The curvature of the energy in N for the spin-1 XXZ model on a pentagon

The bonds ⟨ij⟩ are 1–2, 1–5, 2–3, 3–4, 4–5. H = Σ J [Δ SᵢᶻSⱼᶻ − SᵢˣSⱼˣ − SᵢʸSⱼʸ], in the sector whose total Sᶻ is N below its maximum. With E(N) the lowest eigenvalue, is G = E(N + 1) + E(N − 1) − 2E(N) positive?
  (a) N = 2; J = 2; Δ = 1
  (b) N = 2; J = 2; Δ = −2
  (c) N = 2; J = 2; Δ = −1/2

Bounds are rounded outwards (lower ones down, upper ones up). Percentages come from the rounded numbers as printed.

(a) Take N = 1. Label each site by its number m of steps down from Sᶻ = 1, and write each coefficient as ψ times the root of the product of the binomial coefficients C(2, m). No off-diagonal element is positive, so by Perron–Frobenius some ground state is nonnegative and has every symmetry. Up to the site permutations (1 2 3 4 5) and (1 2)(3 5), the amplitudes (with their weights) are ψ₁ on 10000 (10). The weight w counts the configurations that share an amplitude, times that product. H is symmetric for the squared norm Σ wψ², and ⟨H⟩ = Σ wψ(Hψ)/Σ wψ². On the amplitudes, H acts as
  (Hψ)₁ = 2ψ₁
So E(1) = 2.

Take N = 2. The amplitudes (with their weights) are ψ₁ on 20000 (5), ψ₂ on 11000 (20), ψ₃ on 10100 (20). Now
  (Hψ)₁ = 2ψ₁ − 8ψ₂
  (Hψ)₂ = −2ψ₁ + 4ψ₂ − 4ψ₃
  (Hψ)₃ = −4ψ₂ − 2ψ₃
For any positive ψ, the lowest level is a weighted average of the entry-by-entry ratios Hψ/ψ, as the overlap of ψ with that nonnegative ground state shows. So the least ratio is a lower bound (Barta), while ⟨H⟩ is an upper bound. ψ = (16, 13, 20) gives Hψ = (−72, −60, −92), with ratios of about −4.5, −4.62, −4.6. The least gives E(2) ≥ −60/13 ≥ −4.6154, and ⟨H⟩ = (−5760 − 15600 − 36800)/(1280 + 3380 + 8000) = −2908/633 ≤ −4.5939.

Take N = 3. The amplitudes (with their weights) are ψ₁ on 21000 (20), ψ₂ on 20100 (20), ψ₃ on 11100 (40), ψ₄ on 11010 (40). Now
  (Hψ)₁ = −2ψ₂ − 4ψ₃
  (Hψ)₂ = −2ψ₁ − 4ψ₂ − 4ψ₃ − 4ψ₄
  (Hψ)₃ = −2ψ₁ − 2ψ₂ + 2ψ₃ − 4ψ₄
  (Hψ)₄ = −2ψ₂ − 4ψ₃ − 4ψ₄
ψ = (14, 33, 16, 23) gives Hψ = (−130, −316, −154, −222), with ratios of about −9.29, −9.58, −9.625, −9.65. The least gives E(3) ≥ −222/23 ≥ −9.6522, and ⟨H⟩ = (−36400 − 208560 − 98560 − 204240)/(3920 + 21780 + 10240 + 21160) ≤ −9.5929.

Hence G ≥ −9.6522 + 2 − 2·(−4.5939) = 1.5356 and G ≤ −9.5929 + 2 − 2·(−4.6154) = 1.6379, a range of 6.4% of the uncertified numerical value 1.594. So G > 0, and at any chemical potential μ strictly between −6.5939 and −5.0583, E − μN is lower at N = 2 than at 1 or 3.

(b) Take N = 1. Up to the site permutations (1 2 3 4 5) and (1 2)(3 5), the amplitudes (with their weights) are ψ₁ on 10000 (10). Now
  (Hψ)₁ = −16ψ₁
So E(1) = −16.

Take N = 2. The amplitudes (with their weights) are ψ₁ on 20000 (5), ψ₂ on 11000 (20), ψ₃ on 10100 (20). Now
  (Hψ)₁ = −4ψ₁ − 8ψ₂
  (Hψ)₂ = −2ψ₁ − 8ψ₂ − 4ψ₃
  (Hψ)₃ = −4ψ₂ − 8ψ₃
ψ = (9, 10, 8) gives Hψ = (−116, −130, −104), with ratios of about −12.89, −13, −13. The least gives E(2) ≥ −13, and ⟨H⟩ = (−5220 − 26000 − 16640)/(405 + 2000 + 1280) = −9572/737 ≤ −12.9877.

Take N = 3. The amplitudes (with their weights) are ψ₁ on 21000 (20), ψ₂ on 20100 (20), ψ₃ on 11100 (40), ψ₄ on 11010 (40). Now
  (Hψ)₁ = −6ψ₁ − 2ψ₂ − 4ψ₃
  (Hψ)₂ = −2ψ₁ + 2ψ₂ − 4ψ₃ − 4ψ₄
  (Hψ)₃ = −2ψ₁ − 2ψ₂ − 4ψ₃ − 4ψ₄
  (Hψ)₄ = −2ψ₂ − 4ψ₃ − 4ψ₄
ψ = (38, 25, 34, 27) gives Hψ = (−414, −270, −370, −294), with ratios of about −10.89, −10.8, −10.88, −10.89. The least gives E(3) ≥ −207/19 ≥ −10.8948, and ⟨H⟩ = (−314640 − 135000 − 503200 − 317520)/(28880 + 12500 + 46240 + 29160) ≤ −10.8782.

Hence G ≥ −10.8948 − 16 − 2·(−12.9877) = −0.9194 and G ≤ −10.8782 − 16 − 2·(−13) = −0.8782, a range of 4.6% of the numerical value −0.902. So G < 0, and N = 2 minimizes E − μN at no chemical potential μ.

(c) Take N = 1. Up to the site permutations (1 2 3 4 5) and (1 2)(3 5), the amplitudes (with their weights) are ψ₁ on 10000 (10). Now
  (Hψ)₁ = −7ψ₁
So E(1) = −7.

Take N = 2. The amplitudes (with their weights) are ψ₁ on 20000 (5), ψ₂ on 11000 (20), ψ₃ on 10100 (20). Now
  (Hψ)₁ = −ψ₁ − 8ψ₂
  (Hψ)₂ = −2ψ₁ − 2ψ₂ − 4ψ₃
  (Hψ)₃ = −4ψ₂ − 5ψ₃
ψ = (18, 17, 19) gives Hψ = (−154, −146, −163), with ratios of about −8.56, −8.59, −8.58. The least gives E(2) ≥ −146/17 ≥ −8.5883, and ⟨H⟩ = (−13860 − 49640 − 61940)/(1620 + 5780 + 7220) = −6272/731 ≤ −8.5800.

Take N = 3. The amplitudes (with their weights) are ψ₁ on 21000 (20), ψ₂ on 20100 (20), ψ₃ on 11100 (40), ψ₄ on 11010 (40). Now
  (Hψ)₁ = −3ψ₁ − 2ψ₂ − 4ψ₃
  (Hψ)₂ = −2ψ₁ − ψ₂ − 4ψ₃ − 4ψ₄
  (Hψ)₃ = −2ψ₁ − 2ψ₂ − ψ₃ − 4ψ₄
  (Hψ)₄ = −2ψ₂ − 4ψ₃ − 4ψ₄
ψ = (26, 32, 27, 30) gives Hψ = (−250, −312, −263, −292), with ratios of about −9.62, −9.75, −9.74, −9.73. The least gives E(3) ≥ −39/4 = −9.75, and ⟨H⟩ = (−130000 − 199680 − 284040 − 350400)/(13520 + 20480 + 29160 + 36000) ≤ −9.7228.

Hence G ≥ −9.75 − 7 − 2·(−8.58) = 0.41 and G ≤ −9.7228 − 7 − 2·(−8.5883) = 0.4538, a range of 10% of the numerical value 0.437. So G > 0, and at any chemical potential μ strictly between −1.58 and −1.17, E − μN is lower at N = 2 than at 1 or 3.